Classical spins with Kitaev terms on the checkerboard lattice, with J₁, K₁, J₂ and J₃

The infinite checkerboard lattice consists of the integer points (x, y) with x + y odd, with metric R² = x² + y². Only symmetries that also keep the grid of points with x and y both even count. Each site has a classical unit vector S in three dimensions, and each pair of class 1 has the energy J₁ S·S′ + K₁ S_γS′_γ, each pair of class 2 has the energy J₂ S·S′ and each pair of class 3 has the energy J₃ S·S′. For the separation (x, y) from S to S′, n is the shortest integer vector along (x, y, 0), and γ is the axis on which n vanishes.

class | R² | example | pairs per site
1 | 2 | (1,0) to (0,1) | 2
2 | 4 | (−1,0) to (1,0) | 1
3 | 8 | (−1,0) to (1,2) | 2

Bound the ground-state energy per site, E₀, for (J₁, K₁, J₂, J₃) = (−5, 3, 2, 1), (4, −1, 3, 1), (1, 5, −1, 1) and (−3, 4, 3, −1).

Decimal bounds are rounded outwards (lower ones down, upper ones up). Gaps come from the printed bounds.

The Luttinger–Tisza method relaxes |S| = 1 on every site to ⟨|S|²⟩ = 1 on average. The energy is then a quadratic form in Fourier modes, so E₀ ≥ min λ(k), where λ is the lowest eigenvalue of Λ = ½ Σ M e^(ik·r), summed over the separations r from one sublattice to another, with M the matrix of a bond S·MS′. Here k·r = ux + vy, and the sublattices are those of (0,1) and (1,0). The nonzero upper entries are
Λ(1x,1x) = Λ(1y,1y) = Λ(1z,1z) = J₂ cos 2v + 2J₃ cos 2u cos 2v
Λ(1x,2x) = Λ(1y,2y) = 2J₁ cos u cos v
Λ(1z,2z) = 2J₁ cos u cos v + 2K₁ cos u cos v
Λ(2x,2x) = Λ(2y,2y) = Λ(2z,2z) = J₂ cos 2u + 2J₃ cos 2u cos 2v

Symmetric points of the zone, with some exact eigenvalues, are:
k₁ = (0°, 0°): J₂ + 2J₃ − 2J₁ − 2K₁, J₂ + 2J₃ − 2J₁ (×2), 2J₁ + J₂ + 2J₃ (×2), 2J₁ + 2K₁ + J₂ + 2J₃
k₂ = (90°, 0°): −J₂ − 2J₃ (×3), J₂ − 2J₃ (×3)
k₃ = (90°, 90°): 2J₃ − J₂ (×6)

For (−5, 3, 2, 1), the largest singular value of M is 5 in class 1, 2 in class 2 and 1 in class 3, so term by term E₀ ≥ −2·5 − 2 − 2·1 = −14.
In floating point, λ = −6, −4, 0 at the symmetric points. The least found is −6.1926, at k = (36.2°, 0°). A grid of N steps along each reciprocal period misses at most B(2π/N)²/8, where B sums bounds on Λ's second derivatives in those phases. With B = 13, the grids N = 8, 64, 8192 (refined only where needed, in interval arithmetic) have the least λ = −6.1414, −6.1925, −6.19259, and so prove E₀ ≥ −7.15, −6.209, −6.1926, in 0.3 s.
Coplanar spins at azimuth k·r + φ on the site at r (one φ for each sublattice), with k = (33.6°, 0°), φ = (0°, 0°), all at polar angle 90° (as whenever none is given), turning right-handedly about (0,0,1) and averaged over a common phase, have energies per site, coupling by coupling, of (−8.32921, 0, 1.38752, 0.77503) and E ≤ −6.1666. So −6.1926 ≤ E₀ ≤ −6.1666. Relative to the size of the upper bound, the gaps were 127% (terms) and 0.42% (Luttinger–Tisza).

For (4, −1, 3, 1), the largest singular value of M is 4 in class 1, 3 in class 2 and 1 in class 3, so term by term E₀ ≥ −2·4 − 3 − 2·1 = −13.
Here λ = −3, −5, −1 at the symmetric points. The least found is −5.0149, at k = (77.4°, 0°). With B = 14, the grids N = 8, 64, 8192 have the least λ = −5, −5.0144, −5.0149, and so prove E₀ ≥ −6.1, −5.032, −5.0150, in 0.2 s.
Noncoplanar spins, optimized in the 28-site cell with periods (4,0), (0,14) (directions not listed), have energies (−0.51121, 0, −2.60405, −1.89280) and E ≤ −5.0080. So −5.0150 ≤ E₀ ≤ −5.0080. The gaps were 160% (terms) and 0.14% (Luttinger–Tisza).

For (1, 5, −1, 1), the largest singular value of M is 6 in class 1, 1 in class 2 and 1 in class 3, so term by term E₀ ≥ −2·6 − 1 − 2·1 = −15.
Here λ = −11, −3, 3 at the symmetric points. The least found is −11, at k₁. With B = 12, the grids N = 8, 64, 8192 each have the least λ = −11, and so prove E₀ ≥ −11.93, −11.015, −11.0001.
Collinear spins with periods (2,0), (0,2), pointing along [0,0,1] at (1,0); [0,0,−1] at (0,1), have energies (−2, −10, −1, 2) and E = −11. So −11.0001 ≤ E₀ ≤ −11. The gaps were 36% (terms) and 0.00091% (Luttinger–Tisza, all from the grid and rounding).

For (−3, 4, 3, −1), the largest singular value of M is 3 in class 1, 3 in class 2 and 1 in class 3, so term by term E₀ ≥ −2·3 − 3 − 2·1 = −11.
Here λ = −5, −1, −5 at the symmetric points. The least found is −5, at k₁ and k₃. With B = 13, the grids N = 8, 64, 8192 each have the least λ = −5, and so prove E₀ ≥ −6.1, −5.016, −5.0001.
Parallel spins along (1,0,0) have energies (−6, 0, 3, −2) and E = −5. So −5.0001 ≤ E₀ ≤ −5. The gaps were 120% (terms) and 0.0020% (Luttinger–Tisza, all from the grid and rounding).